An angle-dependent inverse-square term in two dimensions

(a) In polar coordinates in two dimensions, let K = −∇² − 1/r + V(θ)/r² with V = 1 + cos 2θ + (1/10) cos 4θ (ħ²/2m = 1). Decide whether K is bounded below, and if so enclose its lowest energy E₀.
(b) As in (a), with V = 1 + cos 2θ + (1/2) cos 4θ.
(c) As in (a), with V = 1 + cos 2θ + cos 4θ.

Bounds are rounded outwards (lower ones down, upper ones up). Gaps and percentages come from the rounded numbers as printed.

(a) Let Λ be the lowest level of the angular operator H = −d²/dθ² + V. The radial problem has Λ/r², so by Hardy's inequality K is bounded below if Λ > 0, and not if Λ < 0. The ground state of H has no node, so work among states even in θ. With c = cos θ ∈ [−1, 1], V = 4c⁴/5 + 6c²/5 + 1/10.

For real W(θ), integrating ‖ψ′ + Wψ‖² by parts gives H = A†A + U, with A = d/dθ + W and U = V + W′ − W². As A†A ≥ 0, Λ ≥ inf U, and a number lies under U if the difference can be written with no negative term. With W = (bc³ + ac) sin θ, U = b²c⁸ + (2ab − b²)c⁶ + (a² − 2ab + 4b + 4/5)c⁴ + (−a² + 2a − 3b + 6/5)c² + 1/10 − a, and inf U is largest near a = −0.759 and b = −0.380. For W = (−9c³/25 − 19c/25) sin θ,
  W′ = −36c⁴/25 − 11c²/25 + 19/25 and W² = −81c⁸/625 − 261c⁶/625 − 19c⁴/625 + 361c²/625
  U = 81c⁸/625 + 261c⁶/625 − 381c⁴/625 + 114c²/625 + 43/50
  U − 107/125 = (c² − 7/12)²(81c⁴/625 + 711c²/1250 + 99/10000) + c²/2500 + 101/160000 ≥ 0
so Λ ≥ 107/125 = 0.856.

Take ψ = 1 − 2c²/5, so that ψ′ = (4c/5) sin θ. Averaging over the normalized measure, ⟨cⁿ⁺²⟩/⟨cⁿ⟩ = (n + 1)/(n + 2) and odd moments vanish, so ⟨c²⟩ = 1/2, ⟨c⁴⟩ = 3/8, ⟨c⁶⟩ = 5/16 and ⟨c⁸⟩ = 35/128. Then
  norm = ⟨4c⁴/25 − 4c²/5 + 1⟩ = 3/50 − 2/5 + 1 = 33/50
  kinetic = ⟨−16c⁴/25 + 16c²/25⟩ = −6/25 + 8/25 = 2/25
  potential = ⟨16c⁸/125 − 56c⁶/125 − 18c⁴/125 + 28c²/25 + 1/10⟩ = 7/200 − 7/50 − 27/500 + 14/25 + 1/10 = 501/1000
and Λ ≤ (2/25 + 501/1000)/(33/50) = 581/660 < 0.880304.

So K is bounded below. Its Friedrichs extension has E₀ = −1/(1 + 2√Λ)², which increases with Λ: E₀ ≥ −1/(1 + 2√(107/125))² > −0.123080 and E₀ ≤ −1/(1 + 2√(581/660))² < −0.120857.

So −0.123080 ≤ E₀ ≤ −0.120857, a gap of 1.8% of the binding energy. Numerically (uncertified) E₀ ≈ −0.1208778. On the same scale the lower bound misses it by 1.8%, and the upper by 0.017%.

(b) With c = cos θ ∈ [−1, 1], V = 4c⁴ − 2c² + 1/2.

With W = (bc³ + ac) sin θ, U = b²c⁸ + (2ab − b²)c⁶ + (a² − 2ab + 4b + 4)c⁴ + (−a² + 2a − 3b − 2)c² + 1/2 − a, and inf U is largest near a = −0.330 and b = −1.06. For W = (−c³ − c/3) sin θ,
  W′ = −4c⁴ + 7c²/3 + 1/3 and W² = −c⁸ + c⁶/3 + 5c⁴/9 + c²/9
  U = c⁸ − c⁶/3 − 5c⁴/9 + 2c²/9 + 5/6
  U − 1885/2304 = c⁸ − c⁶/3 − 5c⁴/9 + 2c²/9 + 35/2304 = (c² − 7/12)²(c⁴ + 5c²/6 + 41/1008) + (1/28)(c² − 7/36)² ≥ 0
so Λ ≥ 1885/2304 > 0.8181.

Take ψ = 1 − c²/3, so that ψ′ = (2c/3) sin θ. Averaging over the normalized measure, ⟨cⁿ⁺²⟩/⟨cⁿ⟩ = (n + 1)/(n + 2) and odd moments vanish, so ⟨c²⟩ = 1/2, ⟨c⁴⟩ = 3/8, ⟨c⁶⟩ = 5/16 and ⟨c⁸⟩ = 35/128. Then
  norm = ⟨c⁴/9 − 2c²/3 + 1⟩ = 1/24 − 1/3 + 1 = 17/24
  kinetic = ⟨−4c⁴/9 + 4c²/9⟩ = −1/6 + 2/9 = 1/18
  potential = ⟨4c⁸/9 − 26c⁶/9 + 97c⁴/18 − 7c²/3 + 1/2⟩ = 35/288 − 65/72 + 97/48 − 7/6 + 1/2 = 55/96
and Λ ≤ (1/18 + 55/96)/(17/24) = 181/204 < 0.8873.

So K is bounded below. Its Friedrichs extension has E₀ = −1/(1 + 2√Λ)², which increases with Λ: E₀ ≥ −1/(1 + 2√(1885/2304))² > −0.1268 and E₀ ≤ −1/(1 + 2√(181/204))² < −0.1202.

So −0.1268 ≤ E₀ ≤ −0.1202, a gap of 5.5% of the binding energy. Numerically (uncertified) E₀ ≈ −0.12081. On the same scale the lower bound misses it by 5.0%, and the upper by 0.50%.

(c) With c = cos θ ∈ [−1, 1], V = 8c⁴ − 6c² + 1.

With W = (bc³ + ac) sin θ, U = b²c⁸ + (2ab − b²)c⁶ + (a² − 2ab + 4b + 8)c⁴ + (−a² + 2a − 3b − 6)c² + 1 − a, and inf U is largest near a = 0.206 and b = −1.90. For W = (3c/16 − 15c³/8) sin θ,
  W′ = −15c⁴/2 + 6c² − 3/16 and W² = −225c⁸/64 + 135c⁶/32 − 189c⁴/256 + 9c²/256
  U = 225c⁸/64 − 135c⁶/32 + 317c⁴/256 − 9c²/256 + 13/16
  U − 39/50 = (225/64)(c⁴ − 3c²/5 − 1/60)² + (23/256)(c² − 27/46)² + 21/36800 ≥ 0
so Λ ≥ 39/50 = 0.78.

Take ψ = 1 − 2c⁴/5, so that ψ′ = (8c³/5) sin θ. Averaging over the normalized measure, ⟨cⁿ⁺²⟩/⟨cⁿ⟩ = (n + 1)/(n + 2) and odd moments vanish, so ⟨c²⟩ = 1/2, ⟨c⁴⟩ = 3/8, ⟨c⁶⟩ = 5/16, ⟨c⁸⟩ = 35/128, ⟨c¹⁰⟩ = 63/256 and ⟨c¹²⟩ = 231/1024. Then
  norm = ⟨4c⁸/25 − 4c⁴/5 + 1⟩ = 7/160 − 3/10 + 1 = 119/160
  kinetic = ⟨−64c⁸/25 + 64c⁶/25⟩ = −7/10 + 4/5 = 1/10
  potential = ⟨32c¹²/25 − 24c¹⁰/25 − 156c⁸/25 + 24c⁶/5 + 36c⁴/5 − 6c² + 1⟩ = 231/800 − 189/800 − 273/160 + 3/2 + 27/10 − 3 + 1 = 437/800
and Λ ≤ (1/10 + 437/800)/(119/160) = 517/595 < 0.86891.

So K is bounded below. Its Friedrichs extension has E₀ = −1/(1 + 2√Λ)², which increases with Λ: E₀ ≥ −1/(1 + 2√(39/50))² = −1/(1 + √78/5)² > −0.13068 and E₀ ≤ −1/(1 + 2√(517/595))² < −0.12188.

So −0.13068 ≤ E₀ ≤ −0.12188, a gap of 7.2% of the binding energy. Numerically (uncertified) E₀ ≈ −0.122055. On the same scale the lower bound misses it by 7.1%, and the upper by 0.14%.